Bounds on the lowest ²Σu⁺ and ⁴Σu⁺ levels of three electrons on four charges 3/4 (line, R = 2.5 bohr)

Three electrons move in the continuum around fixed point charges: X(1), X(2), X(3) and X(4) lie on a line in that order, with spacing R, where R = 2.5. In atomic units Ĥ = h₁ + h₂ + h₃ + 1/r₁₂ + 1/r₁₃ + 1/r₂₃, with h = −∇²/2 − (3/4)/r_X(1) − (3/4)/r_X(2) − (3/4)/r_X(3) − (3/4)/r_X(4). Energies omit the Coulomb energy among the centres, 3·(9/16)/2.5 + 2·(9/16)/5 + (9/16)/7.5 = 0.975. The point group is D∞h, of whose rotations about the z axis only multiples of 45° are used to sort the states. In each of the sectors ²Σu⁺ (transforming like z) and ⁴Σu⁺, the levels are E₀ ≤ E₁ ≤ …, with each multiplet counted once. Enclose E₀.

Bounds are rounded outwards (lower ones and ρ down, upper ones up). Percentage gaps come from the printed numbers.

The states of h below −0.217 are counted by the eigenvalues above 1 of its Birman–Schwinger kernel. Expanding that in 1540 Sturmians, with a bound on the rest, shows that eigenvalue number 28 is at most 0.99, so there are only 27: 5×σg + 4×σu + 3×πu + 2×πg + 2×δg + δu + φu. Gaussian orbitals |i⟩ approximate those, and πu + σu + σg + πg more allow for correlation. Bounds on their residuals prove h ≥ Σ eᵢ|i⟩⟨i| − 0.217(1 − P), where P projects on all 33. These are the main ones used below, with their radius about the centre of charge, their mean inverse distance from each kind of centre (which shows where they sit) and their e:

orbital | √⟨r²⟩ | ⟨1/r_X(1)⟩ | ⟨1/r_X(2)⟩ | e
1σg | 2.19 | 0.31 | 0.65 | −1.0756
1σu | 3.15 | 0.42 | 0.49 | −0.9083
2σg | 3.90 | 0.48 | 0.36 | −0.7165
1πu | 3.50 | 0.24 | 0.34 | −0.5813
2σu | 4.2 | 0.38 | 0.45 | −0.5431
3σg | 4.7 | 0.21 | 0.28 | −0.4619
1πg | 4.6 | 0.25 | 0.26 | −0.4469
1δg | 5.3 | 0.18 | 0.22 | −0.3615
3σu | 6.2 | 0.24 | 0.19 | −0.3536
4σg | 7.2 | 0.20 | 0.19 | −0.3302

Without repulsion a configuration has its bare energy, the sum of its e. Bazley's projection restores part of the repulsion: by Cauchy–Schwarz, 1/r₁₂ is at least the operator that is (Q r₁₂ Q)⁻¹ on a set Q of orbital pairs and 0 elsewhere. One use of it is to split Ĥ into pairs, as half the sum of hᵢ + hⱼ + 2/rᵢⱼ. Each term is then above −1.529 (³Σu⁺) as a triplet and −1.540 (¹Σg⁺) as a singlet. That gives (3/4)(−1.529 − 1.540) ≥ −2.302 for doublets, which have on average 3/2 pairs of each kind, and (3/2)(−1.529) ≥ −2.294 for quartets, whose three pairs are all triplets. With the three projected repulsions kept together, a state with an electron outside P is only known to lie above the other two electrons' bound plus that electron's −0.217. That is a ceiling on the bounds, at −1.785 − 0.217 = −2.002 for doublets and −1.740 − 0.217 = −1.957 for quartets. With all pairs in Q, the sectors with the lowest bounds are:

sector | lowest configuration | bare | configurations | E₀ ≥
²Σu⁺ | (1σg)² 1σu | −1.0756 − 1.0756 − 0.9083 = −3.0595 | 637 | −2.141
²Σg⁺ | 1σg (1σu)² | −1.0756 − 0.9083 − 0.9083 = −2.8922 | 644 | −2.062
²Πu | (1σg)² 1πu | −1.0756 − 1.0756 − 0.5813 = −2.7325 | 973 | ceiling
²Πg | (1σg)² 1πg | −1.0756 − 1.0756 − 0.4469 = −2.5981 | 959 | ceiling
²Δg | (1σg)² 1δg | −1.0756 − 1.0756 − 0.3615 = −2.5127 | 750 | ceiling
⁴Σu⁺ | 1σg 1σu 2σg | −1.0756 − 0.9083 − 0.7165 = −2.7004 | 262 | −1.994
⁴Πg | 1σg 1σu 1πu | −1.0756 − 0.9083 − 0.5813 = −2.5652 | 451 | ceiling
⁴Σg⁺ | 1σg 1σu 2σu | −1.0756 − 0.9083 − 0.5431 = −2.5270 | 251 | ceiling
⁴Πu | 1σg 1σu 1πg | −1.0756 − 0.9083 − 0.4469 = −2.4308 | 442 | ceiling
⁴Δu | 1σg 1σu 1δg | −1.0756 − 0.9083 − 0.3615 = −2.3454 | 340 | ceiling

The next bare energies in ²Σu⁺ are 1σg 1σu 2σg at −2.7004, (1σg)² 2σu at −2.6943 and (1σg)² 3σu at −2.5048. The next bare energies in ⁴Σu⁺ are 1σg 1σu 3σg at −2.4458, 1σg 2σg 2σu at −2.3352 and 1σg 1σu 4σg at −2.3141. With Q limited to pairs of the lowest orbitals (40 s in all), the ceiling and the first two levels' bounds are:

orbitals | ²Σu⁺ ceiling | E₀ ≥ | E₁ ≥ | ⁴Σu⁺ ceiling | E₀ ≥ | E₁ ≥
2 | −2.012 | −2.467 | −2.342 | −2.010 | −2.467 | −2.336
3 | −2.011 | −2.337 | −2.207 | −1.962 | −2.207 | −2.104
5 | −2.009 | −2.336 | −2.207 | −1.962 | −2.207 | −2.099
7 | −2.007 | −2.153 | −2.144 | −1.959 | −2.072 | −2.008
12 | −2.007 | −2.150 | −2.072 | −1.958 | −2.072 | −2.007
18 | −2.006 | −2.148 | −2.007 | −1.958 | −2.007 | −1.997
27 | −2.005 | −2.147 | ceiling | −1.957 | −1.997 | ceiling
30 | −2.004 | −2.145 | ceiling | −1.957 | −1.995 | ceiling
33 | −2.002 | −2.141 | ceiling | −1.957 | −1.994 | ceiling

For a normalized ψ of K symmetrized correlated Gaussians, λ = ⟨Ĥ⟩ is an upper bound and r = (Ĥ − λ)ψ is the residual. If λ < ρ ≤ E₁, then (Ĥ − E₀)(Ĥ − ρ) ≥ 0, which gives Temple's E₀ ≥ λ − ‖r‖²/(ρ − λ). Even with half its kinetic energy, h is certified to stay above −1.45. So with T the electrons' kinetic energy and any s > 0, Ĥ + c ≥ (T + s)/2 for c = 4.35 + s/2. Dividing the product by Ĥ + c discounts the residual's short wavelengths, and gives the weighted bound E₀ ≥ λ − μ(ρ + c)/(ρ − λ) for a certified μ ≥ 2⟨r|(T + s)⁻¹|r⟩. Both norms are rounded up far enough to cover the rounding of λ.

²Σu⁺ has ρ = −2.002, s = 1 and c = 4.85:

K | λ | ‖r‖² | μ | Temple's bound | weighted bound | seconds
2 | −2.011 | 0.402 | 0.139 | −46.7 | −45.997 | 0.2
4 | −2.069 | 0.373 | 0.0791 | −7.64 | −5.432 | 0.5
8 | −2.097 | 0.288 | 0.0394 | −5.13 | −3.279 | 1.0
16 | −2.112 | 0.226 | 0.0197 | −4.17 | −2.623 | 2.6
32 | −2.119 | 0.134 | 0.00721 | −3.27 | −2.295 | 7.3
64 | −2.1222 | 0.0837 | 0.00236 | −2.819 | −2.1782 | 24
128 | −2.1231 | 0.0437 | 0.000648 | −2.484 | −2.1384 | 83

In the last row ρ − λ = 0.1211, so the weighted bound subtracts 0.000648·2.848/0.1211 ≤ 0.0153.

⁴Σu⁺ has ρ = −1.957, s = 1 and c = 4.85:

K | λ | ‖r‖² | μ | Temple's bound | weighted bound | seconds
2 | −1.908 | 0.380 | 0.0913 | no bound | no bound | 0.2
4 | −1.948 | 0.353 | 0.0502 | no bound | no bound | 0.4
8 | −1.965 | 0.246 | 0.0224 | −32.8 | −10.066 | 0.8
16 | −1.974 | 0.185 | 0.0101 | −12.9 | −3.693 | 2.1
32 | −1.979 | 0.117 | 0.00343 | −7.30 | −2.431 | 5.7
64 | −1.980 | 0.0627 | 0.00101 | −4.71 | −2.108 | 22
128 | −1.9810 | 0.0342 | 0.000242 | −3.41 | −2.0102 | 83

In the last row ρ − λ = 0.0240, so the weighted bound subtracts 0.000242·2.893/0.0240 ≤ 0.0292.

Here are the lower bounds together. In brackets is each one's gap to the best upper bound, relative to the ionization energy (the ion's ground energy, from a separate trial function, less this level's upper bound: −1.778 + 2.123 = 0.345 for ²Σu⁺) and the mean electron repulsion (0.659 for ⁴Σu⁺).

method | ²Σu⁺ | ⁴Σu⁺
bare | −3.0595 (271%) | −2.7004 (109%)
pairs | −2.302 (52%) | −2.294 (47%)
Bazley, 33 orbitals | −2.141 (5.2%) | −1.994 (2.0%)
Temple | −2.484 (105%) | −3.41 (217%)
weighted | −2.1384 (4.4%) | −2.0102 (4.4%)
E₀ ∈ | [−2.1384, −2.1231] | [−1.994, −1.9810]

⁴Σu⁺ − ²Σu⁺ is in [0.1291, 0.1574], and the first row whose bound on ⁴Σu⁺ proves that order is "Bazley, 33 orbitals". Adding 0.975 for the centres puts ²Σu⁺ below −1.148, at least 0.304 below separated centres with one 1s electron on a charge 3/4, one 1s electron on another charge 3/4 and one 1s electron on another charge 3/4 (−9/32 − 9/32 − 9/32 = −0.84375), which is not the only way to break up. Adding 0.975 for the centres puts ⁴Σu⁺ below −1.006, at least 0.162 below separated centres with one 1s electron on a charge 3/4, one 1s electron on another charge 3/4 and one 1s electron on another charge 3/4. The lowest doublet is ²Σu⁺, as the same methods give ²Σg⁺ ≥ −2.062 and at least −2.002 in every other sector. The lowest quartet is ⁴Σu⁺, as the same methods give at least −1.957 in every other sector. The last trial functions have these means, which are not bounds (Σ runs over the electrons or their pairs, and equivalent centres are averaged):

state | kinetic energy | r₁₂ | Σ1/rᵢⱼ | Σ1/r_X(1) | Σ1/r_X(2)
²Σu⁺ | 0.922 | 4.82 | 0.779 | 1.154 | 1.395
⁴Σu⁺ | 1.128 | 5.46 | 0.659 | 1.205 | 1.307